The order of levels in a quadratic-plus-quartic potential in two dimensions

(a) A particle in two dimensions has H = −∇² + V with V = 4r⁴ − 9r² (ħ²/2m = 1). Let E(n, ℓ) be the level with n radial nodes and angular momentum ℓ ≥ 0. Place E(1, 1) among the nodeless levels E(0, ℓ).
(b) As in (a), with V = 9r⁴ − 9r².

Bounds are rounded outwards (lower ones down, upper ones up). Percentages come from the rounded numbers as printed.

(a) Sector ℓ = 1. Writing ψ = re^(iθ)f(r) makes f a radial function in 4 dimensions, with ∇²f = f″ + 3f′/r and weight r³. The harmonic potential V₀ = 4r² has levels eₙ = 2(4n + 4). Since
  V − V₀ + 53/5 = 4r⁴ − 13r² + 53/5 = 4(r² − 13/8)² + 3/80 ≥ 0
min–max gives E(1, 1) ≥ 16 − 53/5 = 27/5.

Take φ = r e^(−3r²/2) and the orthogonal χ = (r² − 1)φ. Matrix elements are taken as (g, Hh) = ∫(g′h′ + Vgh). Averaging over the normalized φ², ⟨rⁿ⁺²⟩/⟨rⁿ⟩ = (n + 6)/6, so ⟨1/r²⟩ = 3/2, ⟨r²⟩ = 1, ⟨r⁴⟩ = 4/3, ⟨r⁶⟩ = 20/9 and ⟨r⁸⟩ = 40/9. Then
  (φ, Hφ) = ⟨4r⁴ − 6 + 1/r²⟩ = 16/3 − 6 + 3/2 = 5/6
  (φ, Hχ) = ⟨4r⁶ − 4r⁴ − 12r² + 9 − 1/r²⟩ = 80/9 − 16/3 − 12 + 9 − 3/2 = −17/18
  (χ, Hχ) = ⟨4r⁸ − 8r⁶ − 14r⁴ + 33r² − 12 + 1/r²⟩ = 160/9 − 160/9 − 56/3 + 33 − 12 + 3/2 = 23/6
  ‖χ‖² = ⟨r⁴ − 2r² + 1⟩ = 4/3 − 2 + 1 = 1/3
The Ritz values solve (E − 5/6)(E − 23/2) = 289/108, so E(0, 1) ≤ 37/6 − √((16/3)² + 289/108) = 37/6 − √10083/18 < 0.59 and E(1, 1) ≤ 37/6 + √((16/3)² + 289/108) = 37/6 + √10083/18 < 11.75.

Sector ℓ = 2, where ψ = r²f(r) times a harmonic and the weight is r⁵. Take f = φ = r e^(−3r²/2), so that f′/φ = 1/r − 3r. Averaging over the normalized φ², ⟨rⁿ⁺²⟩/⟨rⁿ⟩ = (n + 8)/6, so ⟨1/r²⟩ = 1, ⟨r²⟩ = 4/3 and ⟨r⁴⟩ = 20/9. Then
  kinetic = ⟨9r² − 6 + 1/r²⟩ = 12 − 6 + 1 = 7
  potential = ⟨4r⁴ − 9r²⟩ = 80/9 − 12 = −28/9
and E(0, 2) ≤ 7 − 28/9 = 35/9 < 3.89.

Sector ℓ = 4, where ψ = r⁴f(r) times a harmonic and the weight is r⁹. Here H ≥ inf U with U = V + div W − W² and div W = W′ + 9W/r. For W = 2r² − 3r/5 + 17/25,
  div W = 22r − 6 + 153/(25r) and W² = 4r⁴ − 12r³/5 + 77r²/25 − 102r/125 + 289/625
  U = 12r³/5 − 302r²/25 + 2852r/125 − 4039/625 + 153/(25r)
  r(U − 637/50) = 12r⁴/5 − 302r³/25 + 2852r²/125 − 24003r/1250 + 153/25 = (r − 3/2)²[(12/5)(r − 61/60)² + 4709/22500] + (484/5625)(r − 39/44)² ≥ 0
so E(0, 4) ≥ 637/50 = 12.74.

So E(0, 2) < E(1, 1) < E(0, 4), with 5.40 ≤ E(1, 1) ≤ 11.75, a width of 60% of its numerical height above E(0, 1). These bounds don't place E(0, 3). Numerically (uncertified), E(1, 1) ≈ 11.058, E(0, 1) ≈ 0.417, E(0, 2) ≈ 3.735, E(0, 3) ≈ 7.923 and E(0, 4) ≈ 12.791.

(b) Sector ℓ = 1. Writing ψ = re^(iθ)f(r) makes f a radial function in 4 dimensions, with ∇²f = f″ + 3f′/r and weight r³. The harmonic potential V₀ = 9r² has levels eₙ = 3(4n + 4). Since
  V − V₀ + 9 = 9r⁴ − 18r² + 9 = 9(r² − 1)² ≥ 0
min–max gives E(1, 1) ≥ 24 − 9 = 15.

Take φ = √r·e^(−9r²/4) and the orthogonal χ = (r² − 5/9)φ. Averaging over the normalized φ², ⟨rⁿ⁺²⟩/⟨rⁿ⟩ = (n + 5)/9, so ⟨1/r²⟩ = 3, ⟨r²⟩ = 5/9, ⟨r⁴⟩ = 35/81, ⟨r⁶⟩ = 35/81 and ⟨r⁸⟩ = 385/729. Then
  (φ, Hφ) = ⟨9r⁴ + 45r²/4 − 9/2 + 1/(4r²)⟩ = 35/9 + 25/4 − 9/2 + 3/4 = 115/18
  (φ, Hχ) = ⟨9r⁶ + 25r⁴/4 − 79r²/4 + 15/4 − 5/(36r²)⟩ = 35/9 + 875/324 − 395/36 + 15/4 − 5/12 = −85/81
  (χ, Hχ) = ⟨9r⁸ + 5r⁶/4 − 290r⁴/9 + 445r²/18 − 25/9 + 25/(324r²)⟩ = 385/81 + 175/324 − 10150/729 + 2225/162 − 25/9 + 25/108 = 1865/729
  ‖χ‖² = ⟨r⁴ − 10r²/9 + 25/81⟩ = 35/81 − 50/81 + 25/81 = 10/81
The Ritz values solve (E − 115/18)(E − 373/18) = 1445/162, so E(0, 1) ≤ 122/9 − √((43/6)² + 1445/162) < 5.80 and E(1, 1) ≤ 122/9 + √((43/6)² + 1445/162) < 21.32.

Sector ℓ = 2, where ψ = r²f(r) times a harmonic and the weight is r⁵. The state f = e^(−ar²/2) has ⟨rⁿ⁺²⟩/⟨rⁿ⟩ = (n + 6)/(2a), and kinetic energy 3a. So ⟨H⟩ = 3a + 108/a² − 27/a, which has a minimum near a = 3.45, and a = 7/2 gives E(0, 2) ≤ 21/2 + 432/49 − 54/7 = 1137/98 < 11.61.

Sector ℓ = 4, where ψ = r⁴f(r) times a harmonic and the weight is r⁹. Here H ≥ inf U with U = V + div W − W² and div W = W′ + 9W/r. For W = 4r,
  div W = 40 and W² = 16r²
  U = 9r⁴ − 25r² + 40
  U − 181/8 = 9r⁴ − 25r² + 139/8 = 9(r² − 25/18)² + 1/72 ≥ 0
so E(0, 4) ≥ 181/8 > 22.62.

So E(0, 2) < E(1, 1) < E(0, 4), with 15.00 ≤ E(1, 1) ≤ 21.32, a width of 42% of its numerical height above E(0, 1). These bounds don't place E(0, 3). Numerically (uncertified), E(1, 1) ≈ 20.811, E(0, 1) ≈ 5.670, E(0, 2) ≈ 11.255, E(0, 3) ≈ 17.839 and E(0, 4) ≈ 25.224.